Cutting m-terphenyl into fragments: lower bounds in the Hubbard model

The molecule is C₁₈H₁₄, with the SMILES c1ccc(-c2cccc(-c3ccccc3)c2)cc1. Its 18 carbons, numbered in that order, have one π orbital each, and the 20 bonds are 1–2–…–15, 17–18, 1–18, 4–17, 5–16, 9–16 and 10–15. The Hamiltonian is H = −t Σ hᵢⱼ + U Σ nᵢ↑nᵢ↓, where hᵢⱼ = Σσ (c†ᵢσ cⱼσ + h.c.) hops along a bond. Here t = 1 and U = 6, so energies are in units of t.

We bound E₀, the lowest energy of this finite lattice model with 18 π electrons, using interacting pieces of at most six atoms.

Bounds are rounded outwards (lower ones down, upper ones up). Gaps and percentages come from the printed numbers.

From above, the best determinant found, which breaks spin symmetry with |n↑ − n↓| up to 0.89, gives −6.439 and a matrix-product state of bond dimension 200 gives E₀ ≤ −8.371, with a hopping energy of −15.6. For a lower bound, put xᵢ = nᵢ − 1 and qᵢ = xᵢ²/2. Since Σxᵢ = 0, the on-site terms equal 6Σqᵢ. If H is cut into pieces, E₀ is at least the sum of their lowest eigenvalues, each taken over all electron numbers N and spins S (Anderson's bound).

Start with the hexagons with linking pieces. A linking piece is a bond that those rings miss, with its neighbours if that makes at most six. Each term is shared equally among those of the five pieces that contain it. Like pieces share a row.

piece | how many | N, S | energy ≥
−(h₁₂ + h₁,₁₈ + h₂₃ + h₁₇,₁₈) − (1/2)(h₃₄ + h₄,₁₇) + 6(q₁ + q₂ + q₁₈) + 3(q₃ + q₄ + q₁₇) | 2 | 6, 0 | −2.4636
−(1/2)(h₃₄ + h₄,₁₇ + h₅₆ + h₅,₁₆) − h₄₅ + 3(q₃ + q₄ + q₅ + q₆ + q₁₇) + 2q₁₆ | 2 | 6, 0 | −1.5134
−(1/2)(h₅₆ + h₅,₁₆ + h₈₉ + h₉,₁₆) − (h₆₇ + h₇₈) + 3(q₅ + q₆ + q₈ + q₉) + 6q₇ + 2q₁₆ | 1 | 6, 0 | −2.0953

So E₀ ≥ −2×2.4636 − 2×1.5134 − 2.0953 = −10.0493. The pieces' ground states disagree: ⟨h₅,₁₆⟩ is 0.73 in {3, 4, 5, 6, 16, 17} but 0.96 in {5, 6, 7, 8, 9, 16} (the symmetry-averaged trial state has 0.80), and ⟨q₆⟩ is 0.025 in {3, 4, 5, 6, 16, 17} but 0.085 in {5, 6, 7, 8, 9, 16} (the trial state has 0.064). Moving a little of a term to the piece where it contributes the higher energy raises the sum.

The next table tunes the shares, then adds a free-electron piece that spans the whole graph (its minimum is −Σ|one-electron levels|), and then lets overlapping pieces trade terms Sᵢ·Sⱼ, xᵢxⱼ and longer hops that cancel in the sum.

pieces | how many | atoms in each | equal | tuned | free piece | trades | gap/hopping energy | seconds
bonds | 20 | 2 | −21.35 | −21.26 | −18.29 | −18.29 | 64% | 1.3
stars (an atom and its neighbours) | 18 | 3–4 | −12.55 | −10.46 | −10.46 | −10.30 | 12% | 3.3
connected triples | 26 | 3 | −13.47 | −11.69 | −11.69 | −11.67 | 21% | 4.8
hexagons with linking pieces | 5 | 6 | −10.05 | −9.12 | −9.12 | −8.94 | 3.6% | 15
connected sets of four | 38 | 4 | −13.16 | −9.90 | −9.90 | −9.62 | 8.0% | 13
bonds with all their neighbours | 20 | 4–6 | −12.03 | −9.60 | −9.60 | −9.39 | 6.5% | 18

For the hexagons with linking pieces, the three steps remove 55%, 0% and 11% of the equal shares' gap.

Here is a whole certificate on the hexagons with linking pieces, with the shares from the column “trades” rounded. One piece is left with no terms. Copies are images under the symmetries of H. A piece's slack is its mean in the symmetry-averaged trial state less its bound.

piece | copies | N, S | energy ≥ | slack
−(h₁₂ + h₁,₁₈ + h₂₃ + h₁₇,₁₈) − 0.55(h₃₄ + h₄,₁₇) + 6(q₁ + q₂ + q₁₈) + 5.55(q₃ + q₁₇) − 0.2q₄ − 0.65(x₃x₄ + x₄x₁₇) + 0.25x₃x₁₇ − 0.25(S₃·S₄ + S₄·S₁₇) − 0.45S₃·S₁₇ | 2 | 6, 0 | −2.196 | 0.045
−0.45(h₃₄ + h₄,₁₇) − h₄₅ − 0.4h₅₆ − 0.65h₅,₁₆ + 0.45(q₃ + q₁₇) + 6.2q₄ + 5.1q₅ + 0.3q₆ + 0.5q₁₆ + 0.65(x₃x₄ + x₄x₁₇) − 0.25x₃x₁₇ + 0.35x₅x₆ − 0.65x₅x₁₆ − 0.6x₆x₁₆ + 0.25(S₃·S₄ + S₄·S₁₇ + S₆·S₁₆) + 0.45S₃·S₁₇ + 0.35S₅·S₆ + 0.3S₅·S₁₆ | 2 | 4, 0 or 8, 0 | −1.615 | 0.202
−0.6(h₅₆ + h₈₉) − 0.35(h₅,₁₆ + h₉,₁₆) − (h₆₇ + h₇₈) + 0.9(q₅ + q₉) + 5.7(q₆ + q₈) + 6q₇ + 5q₁₆ − 0.35(x₅x₆ + x₈x₉) + 0.65(x₅x₁₆ + x₉x₁₆) + 0.6(x₆x₁₆ + x₈x₁₆) − 0.35(S₅·S₆ + S₈·S₉) − 0.3(S₅·S₁₆ + S₉·S₁₆) − 0.25(S₆·S₁₆ + S₈·S₁₆) | 1 | 6, 2 | −1.350 | 0.108

So E₀ ≥ −2×2.196 − 2×1.615 − 1.350 = −8.972. The slacks of all copies add up to 0.602, which is this certificate's gap up to rounding, and 67% of that lies in the piece on {3, 4, 5, 6, 16, 17} and its image. The best entry in the table of all the cuts gives −8.94 ≤ E₀ ≤ −8.371.